Stability against breakup of charges (−2, −3, +6, −1) of masses (2, 2, 1, 1) in a plane

Four point charges move in a continuous plane, with H = Σ pᵢ²/2mᵢ + Σᵢ<ⱼ qᵢqⱼ/rᵢⱼ and ħ = 1. Particles 1 to 4 have charges −2, −3, +6, −1 and masses 2, 2, 1, 1. E is the bottom of the spectrum, at zero total momentum. Labels such as 13 name groups of particles. Is there a bound state, and by how much?

All bounds are rounded outwards (lower ones down, upper ones up). Percentages come from the printed numbers and, except the first trial function's, are rounded down.

By the HVZ theorem the continuum starts at the lowest breakup into two fragments. A trial energy proves binding only against lower bounds on those. A fragment with no attraction counts as 0, and a pair with attraction −g/r and ν = 1/mᵢ + 1/mⱼ has −2g²/ν. Triples are bounded below by a verified local energy (Barta) or by their pairs. Upper bounds come from Gaussians or from their own breakups. Rounded outwards:
13: g = 12, ν = 1.5, energy −192
23: g = 18, ν = 1.5, energy −432
34: g = 6, ν = 2, energy −36
123: [−528.24, −525.89], at least 21% below its pair 23
134: [−216.38, −215.13], at least 12% below its pair 13
234: [−447.87, −445.66], at least 3.1% below its pair 23

The breakups are:
fragments | their charges | energy
123 + 4 | +1, −1 | [−528.24, −525.89]
234 + 1 | +2, −2 | [−447.87, −445.66]
14 + 23 | −3, +3 | −432
134 + 2 | +3, −3 | [−216.38, −215.13]
13 + 24 | +4, −4 | −192
12 + 34 | −5, +5 | −36
124 + 3 | −6, +6 | 0
The lowest is 123 + 4. If the lowest breakup has oppositely charged fragments, their 1/r tail binds them. Here every breakup is of that type. So the system is bound whatever a trial function gives.

A first trial function is exp(−Σ aᵢⱼrᵢⱼ²), with a₁₃ = 37, a₂₃ = 220, a₃₄ = 0.43 and the rest zero. Its kinetic energy is Σaν ≈ (37 × 1.5 + 220 × 1.5 + 0.43 × 2) ≈ 386. Each ⟨1/r⟩ is √(2π/Ω), where Ω is the pair's resistance in a network of conductances aᵢⱼ: Ω₁₂ = 0.03157, Ω₁₃ = 0.02703, Ω₁₄ = 2.353, Ω₂₃ = 0.004545, Ω₂₄ = 2.330, Ω₃₄ = 2.326. The potential energy is 6 × 14.11 − 12 × 15.25 + 2 × 1.634 − 18 × 37.18 + 3 × 1.642 − 6 × 1.644 ≈ −769. The total, about −383, is 27% short of −528.24.

Sums of such Gaussians, with every aᵢⱼ locally optimized as a random search adds terms, under a growing cap on their widths, give in ball arithmetic the upper bounds U. Margins are relative, and rounded down.
Gaussians | U | margin below −528.24 | below −525.89 (no proof) | seconds
1 | −401 | −24.1% | −23.8% | 0.02
3 | −494 | −6.49% | −6.07% | 0.07
8 | −522 | −1.19% | −0.740% | 0.2
20 | −527.00 | −0.235% | 0.211% | 0.9
60 | −527.90 | −0.0644% | 0.382% | 2.4
200 | −528.03 | −0.0398% | 0.406% | 9.5

The system is bound, as argued above. But U doesn't get below −528.24, so no least binding energy is proved. A separate splitting of H into triples gives E ≥ −534.2, so the binding energy is at most 8.31.

In the last trial state (⟨1/r⟩ is rounded so as to raise the energy, and ⟨r⟩ is uncertified):
pairs | qᵢqⱼ | ⟨1/r⟩ | ⟨r⟩ | ⟨r⟩ of the pair alone
12 | +6 | 20.828 | 0.0787 | –
13 | −12 | 27.693 | 0.0726 | 0.0625
14 | +2 | 3.8541 | 0.506 | –
23 | −18 | 46.857 | 0.0429 | 0.0417
24 | +3 | 4.0265 | 0.503 | –
34 | −6 | 4.1756 | 0.503 | 0.167